Sturmian bounds for H₅⁴⁺ as a piece of the face-centred cubic lattice

Nuclei 1–5, each of charge 1, are fixed at (0,1,1), (0,2,0), (1,0,1), (1,1,2) and (2,2,2), in units of 1.5/√2. An electron in ℝ³, at distances r₁, …, r₅ from them, has H = −½Δ − 1/r₁ − … − 1/r₅ in atomic units. We enclose its ground energy E.

Bounds are rounded outwards (lower ones down, upper ones up), and the ratios Mv/v up for E's lower bound and down for its upper one. Gaps and percentages of −E come from the printed bounds.

The point group Cs makes the sites within {1,4} and {2,5} equivalent. The table gives the distances Rᵢⱼ, the potential of the other charges Zⱼ, and ⟨H⟩ (rounded up) in each nucleus's own 1s orbital. Distances, overlaps and matrices are shown rounded, but used unrounded.
site | to 1 | to 2 | to 3 | to 4 | to 5 | Σ Zⱼ/Rᵢⱼ | 1s energy
1 | 0 | 1.5 | 1.5 | 1.5 | 2.60 | 2.38 | −2.62
2 | 1.5 | 0 | 2.60 | 2.60 | 3 | 1.77 | −2.16
3 | 1.5 | 2.60 | 0 | 1.5 | 2.60 | 2.10 | −2.42
Site 1 gives E ≤ −2.62, and merging all 5 units of charge gives E ≥ −12.5.

In the inner product of −½Δ + k²/2, k/rᵢ = Σₙ Pᵢₙ/n, where Pᵢₙ projects on the n² Sturmians of shell n about site i (hydrogen orbitals, all with exponent k). So H ≥ −k²/2 exactly when K = Σ ZᵢPᵢₙ/n is at most k (Birman–Schwinger). Past shell N, replacing 1/n by 1/(N+1) raises K and gives a lower bound on E, while replacing it by 0 gives an upper bound. As Σₙ Pᵢₙ = 1, either leaves a finite matrix.

For N = 1, K ≤ 2.5 + ½Σ ZᵢPᵢ₁, and that sum's nonzero eigenvalues are those of Mᵢⱼ = S(Rᵢⱼ)Zⱼ, with the overlap S(R) = (1+kR)e^(−kR). For a positive v, the top one lies between the least and greatest (Mv)ᵢ/vᵢ (Collatz–Wielandt). At k = 3.1, S(1.5) = 0.054, S(2.60) = 0.0029 and S(3) = 0.00094. Here are M, with its columns summed over equivalent sites, and a v:
M | 1,4 | 2,5 | 3 | v | Mv/v
1 | 1.054 | 0.057 | 0.054 | 1 | 1.165
2 | 0.057 | 1.001 | 0.003 | 1 | 1.061
3 | 0.108 | 0.006 | 1 | 1 | 1.114
So K ≤ 2.5 + 1.165/2 ≤ 3.1, and E ≥ −4.805.
For the upper bound, K ≥ Σ ZᵢPᵢ₁. At k = 1.7, S(1.5) = 0.277, S(2.60) = 0.065 and S(3) = 0.037. Here are M, with its columns summed over equivalent sites, and a v:
M | 1,4 | 2,5 | 3 | v | Mv/v
1 | 1.277 | 0.343 | 0.277 | 7 | 1.710
2 | 0.343 | 1.037 | 0.065 | 4 | 1.734
3 | 0.554 | 0.131 | 1 | 6 | 1.733
So K reaches 1.710 ≥ 1.7, and E ≤ −1.445.

More shells, with k tuned, give these bounds in interval arithmetic. Only functions invariant under Cs are needed, as the ground state is positive.
N | functions | tail 5/(N+1) | lower | upper | gap/(−E) | time
1 | 3 | 5/2 | −4.71 | −1.46 | 107% | 20 ms
2 | 14 | 5/3 | −3.37 | −2.21 | 38% | 10 ms
3 | 38 | 5/4 | −3.12 | −2.72 | 13% | 20 ms
4 | 80 | 1 | −3.07 | −2.94 | 4.3% | 20 ms
6 | 238 | 5/7 | −3.050 | −3.023 | 0.89% | 70 ms
8 | 528 | 5/9 | −3.045 | −3.033 | 0.40% | 0.3 s
12 | 1664 | 5/13 | −3.0416 | −3.0376 | 0.13% | 3.8 s
From N = 8 to 12 the gap falls like N^−2.7. The upper bound passes site 1's −2.62 by N = 3. An uncertified Ritz calculation in 251 Gaussians gives −3.0401.

A cut only misprices the weight beyond it. Here, uncertified, are the N = 12 trial state's weights ⟨Pᵢₙ⟩ in percent, the Gaussians' ⟨1/rᵢ⟩ = −∂E/∂Zᵢ, and the same derivative of the N = 2 lower bound.
site | n=1 | 2 | 3 | 4 | 5 | n>5 | ⟨1/rᵢ⟩ | at N=2
1 | 36.2 | 37.7 | 19.6 | 4.0 | 1.0 | 1.5 | 0.997 | 1.22
2 | 5.0 | 16.1 | 32.3 | 29.5 | 10.8 | 6.3 | 0.540 | 0.766
3 | 21.3 | 36.9 | 31.2 | 7.2 | 1.2 | 2.2 | 0.831 | 1.08
So ⟨−½Δ⟩ ≈ −3.040 + 2×0.997 + 2×0.540 + 0.831 ≈ 0.87. Cutting only some sites from 8 shells to 2 drops the lower bound from −3.045 to −3.247 for {2,5} (6.6% of −E), −3.078 for {1,4} (1.1%) and −3.068 for {3} (0.76%).

Multiplying every length by t, at N = 8, with the nuclear repulsion U ≥ 5.206/t:
t | E | gap/(−E) | E + U at least
0.25 | [−7.1147, −7.1101] | 0.065% | 13.7
0.5 | [−4.8458, −4.8392] | 0.14% | 5.56
0.75 | [−3.7209, −3.7122] | 0.23% | 3.22
1 | [−3.045, −3.033] | 0.40% | 2.16
1.25 | [−2.591, −2.576] | 0.58% | 1.57
1.5 | [−2.266, −2.247] | 0.85% | 1.20
2 | [−1.831, −1.801] | 1.7% | 0.772
E rises with t (Lieb–Simon), so each row's lower bound holds out to the next, starting from −12.5 at t = 0. That keeps E + U above hydrogen's −0.5 for all t ≤ 2.